Certifying the spin gap of a seven-site cluster with 10 bonds in the extended Hubbard model

The seven sites have one orbital each, and the 10 bonds are 1–2–3–4–5, 6–7, 1–6, 1–7, 2–5, 3–6 and 3–7. The Hamiltonian is H = −t Σ hᵢⱼ + U Σ nᵢ↑nᵢ↓ + V Σ (nᵢ − 1)(nⱼ − 1), where hᵢⱼ = Σσ (c†ᵢσ cⱼσ + h.c.) hops along a bond. Here t = −1, U = 4 and V = 1 on the bonds, so energies are in units of |t|.

For eight electrons in this finite lattice model, E(S) is the lowest energy with total spin S. Which spin lies lowest, and by how much?

Bounds are rounded outwards (lower ones down, upper ones up). Gaps and percentages come from the rounded numbers.

The one-electron levels are −2.548, −1 (twice), −0.374, 0.495, 1.401 and 3.027, so eight free electrons close a shell below a gap of 0.869. Site by site, the frontier orbitals are (0.30, −0.48, −0.56, 0.32, 0.44, 0.19, 0.19) at −0.374 and (0.49, 0.55, −0.42, −0.45, 0.19, −0.15, −0.15) at 0.495.

S | multiplets | free electrons | E(S) ≤ (numerical eigenvector)
0 | 490 | −9.84 | −2.914
1 | 588 | −8.98 | −2.383
2 | 140 | −6.57 | −1.054
3 | 7 | −2.55 | 1.452

The trial states suggest Δ = E(1) − E(0) ≈ 0.531, but a positive lower bound on Δ needs a lower bound on E(1) above −2.914. We minimize ⟨H⟩ over moments for which ⟨A†B⟩ is a positive semidefinite matrix, and verify the dual solution in interval arithmetic. The sector enters as ⟨A†Z⟩ = 0 for Z = Σnᵢ − 8 and the total Sᶻ − S and S⁺, which annihilate a multiplet's top state. Moments are averaged over the symmetry (6↔7). Rung 0 draws A and B from 1, cᵢσ, nᵢ, nᵢ↑nᵢ↓, cᵢ↑cᵢ↓ and the spins Sᵢ, and each later rung adds a family, all together with adjoints, spin-rotated images and i ↔ j.

rung | added | moments | seconds | E(0) ≥ | E(1) ≥ | Δ ≥ | Δ ≤
0 | – | 123 and 223 | 0.1 | −6.306 | −5.506 | −2.592 | 3.923
1 | nᵢ↓cᵢ↑ on the 7 sites | 170 and 317 | 0.1 | −4.738 | −4.157 | −1.243 | 2.355
2 | c†c and cc on all 21 pairs (the D, Q and G conditions) | 570 and 1357 | 2.8 | −3.152 | −2.527 | 0.387 | 0.769
3 | Sᶻᵢcⱼ↑ + S⁻ᵢcⱼ↓ on the 10 bonds | 727 and 1677 | 3.7 | −3.137 | −2.518 | 0.396 | 0.754
4 | nᵢcⱼ↑ on the 10 bonds | 1005 and 2264 | 6.2 | −3.080 | −2.478 | 0.436 | 0.697
5 | c†ⱼ↓cᵢ↑cᵢ↓ on the 10 bonds | 1394 and 3051 | 11 | −3.046 | −2.461 | 0.453 | 0.663

Rung 2 is the first to prove Δ > 0, and the last bracket is 40% as wide as the expected gap. For the other spins, rung 1 without the condition on S⁺ gives E(S) ≥ −2.439 for all S ≥ 2. So the ground state is a singlet, and these bounds put every other spin at least 0.453 higher. Here the sectors are small enough for verified Cholesky factorizations of H − E. With the numerical eigenvectors they give −2.9147 ≤ E(0) ≤ −2.9146 and −2.3835 ≤ E(1) ≤ −2.3834, so 0.5311 ≤ Δ ≤ 0.5313. The differences of each rung's two lower bounds, 0.581, 0.625, 0.619, 0.602 and 0.585 from rung 1 on, are only estimates. At rung 3, a rotation-invariant mixture with only ⟨S²⟩ ≥ 2 has 727 moments and gives E(1) ≥ −2.789, a loss of 0.271. Keeping Sᶻ = 1 but dropping the condition on S⁺ gives −2.521, a loss of 0.003.

Some uncertified moments at rung 5, beside the symmetry-averaged trial states', are:

moment | S = 0, optimum | S = 0, trial | S = 1, optimum | S = 1, trial
⟨Sᶻ₁⟩ | 0.000 | 0.000 | 0.236 | 0.249
⟨Sᶻ₂⟩ | 0.000 | 0.000 | 0.269 | 0.296
⟨Sᶻ₃⟩ | 0.000 | 0.000 | 0.235 | 0.256
⟨Sᶻ₄⟩ | 0.000 | 0.000 | 0.150 | 0.148
⟨Sᶻ₅⟩ | 0.000 | 0.000 | 0.061 | 0.040
⟨Sᶻ₆⟩ | 0.000 | 0.000 | 0.024 | 0.005
⟨h₁₂⟩ | −1.042 | −1.064 | −0.533 | −0.501
⟨h₁₆⟩ | −0.722 | −0.746 | −0.832 | −0.860
⟨h₂₃⟩ | −0.095 | −0.048 | −0.726 | −0.733
⟨h₂₅⟩ | −1.260 | −1.306 | −0.740 | −0.720
⟨h₃₄⟩ | −1.211 | −1.259 | −0.569 | −0.513
⟨h₃₆⟩ | −0.788 | −0.807 | −0.638 | −0.658
⟨h₄₅⟩ | −0.830 | −0.818 | −1.227 | −1.305
⟨h₆₇⟩ | −1.298 | −1.313 | −1.268 | −1.327
electrons per orbital at −1.000 | 1.889 | 1.912 | 1.850 | 1.885
electrons per orbital at −0.374 | 1.742 | 1.784 | 1.107 | 1.056
electrons per orbital at 0.495 | 0.292 | 0.234 | 0.970 | 0.983
electrons per orbital at 1.401 | 0.174 | 0.149 | 0.195 | 0.164

For other values of V the first rungs give these lower bounds on Δ.

V | E(0) ≤ | E(1) ≤ | difference | rung 1 | rung 2 | rung 3 | rung 4
0 | −2.274 | −1.867 | 0.407 | −0.249 | 0.304 | 0.334 | 0.346
0.5 | −2.553 | −2.101 | 0.452 | −0.701 | 0.340 | 0.357 | 0.384
2 | −4.760 | −3.251 | 1.509 | −2.519 | 1.148 | 1.148 | 1.172
4 | −17.643 | −10.648 | 6.995 | 0.502 | 6.863 | 6.863 | 6.868